Frustrating spins 1/2 and 1 on a gyroelongated square pyramid

Sites 1, 2, 3, 4 have spin s = 1; sites 5…9 have spin s = 1/2. H = Σ J Sᵢ·Sⱼ over 20 bonds:
J = 1 on 1–5, 1–6, 1–9, 2–6, 2–7, 2–9, 3–7, 3–8, 3–9, 4–5, 4–8, 4–9
J = −1 on 5–6, 5–8, 6–7, 7–8
J = x on 1–2, 1–4, 2–3, 3–4
As x rises from 0, bound the first point x* at which the ground state's total spin changes.

Bounds are rounded outwards (lower ones down, upper ones up), and the intercepts and slopes of the states' lines are rounded up. Percentages come from the printed bounds.

Write H = A + xB. For x ≤ 0, Lieb–Mattis applies to the sublattices {1,2,3,4} and {5…9}, of spins 4×1 = 4 and 5×1/2 = 5/2, so S = 3/2. Let E be the lowest energy with S = 3/2, and F that of the other 6 sectors. Certified diagonalization (<0.1 s) gives, at x = 0:
S | multiplets | energy ≥ | slope ⟨B⟩ ≤
1/2 | 102 | −7.785 | 1.706
3/2 | 148 | −9.061 | 3.756
5/2 | 128 | −7.545 | 3.824
7/2 | 76 | −5.463 | 3.907
9/2 | 31 | −2.853 | 3.988
The 2 sectors left out have energy ≥ 0.219.

Split B into solvable pieces, with S(…) summing spins:
  S(1,3)·S(2,4) ≥ −2×(2 + 1) = −6
So B ≥ −6. By Weyl, F ≥ −7.785 − 6x while E's state at x = 0 gives E ≤ −9.06 + 3.756x, so x* ≥ 1.275/9.756 ≥ 0.130.

E and F are concave, so they lie above their chords and below their states' lines ⟨A⟩ + x⟨B⟩. The spin holds while one of E's lines is under F's chords, and has changed once one of F's lines is under E's chords. A coarse scan first finds the spin changed at x = 0.5, so start there.
x = 0.5: E ≥ −7.221 with line −8.999 + 3.559x, and F ≥ −7.498 (S = 1/2) with line −7.436 − 0.121x.
  −8.999 + 3.559x minus F's chord is −1.214 at 0 and 0.2785 at 0.5, so x* ≥ 0.5×1.214/1.4925 ≥ 0.406.
  −7.436 − 0.121x minus E's chord is 1.625 at 0 and −0.2755 at 0.5, so x* ≤ 0.5×1.625/1.9005 ≤ 0.428.
x = 0.42: E ≥ −7.5081 with line −9.0264 + 3.6155x, and F ≥ −7.4878 (S = 1/2) with line −7.4386 − 0.1171x.
  [0, 0.42] is safe: at worst, at 0.42, −7.507 < −7.488.
  −9.0264 + 3.6155x minus F's chord is −0.02009 at 0.42 and 0.27935 at 0.5, so x* ≥ 0.42 + 0.08×0.02009/0.29944 ≥ 0.4253.
  −7.4386 − 0.1171x minus E's chord is 0.020318 at 0.42 and −0.27615 at 0.5, so x* ≤ 0.42 + 0.08×0.020318/0.296468 ≤ 0.4255.

So 0.4253 ≤ x* ≤ 0.4255. The width is 0.047% of the lower end, and Weyl's bound reached 31% of that end. To first order in x, S = 1/2 would cross at (−7.785 + 9.061)/(3.756 − 1.706) ≈ 0.622. Classical spins start to cant near 0.375. Further diagonalization finds a ground state with S = 1/2 at x = 0.427, 0.5 and 1; S = 3/2 at x = 1.5, 2, 3, 5 and 10.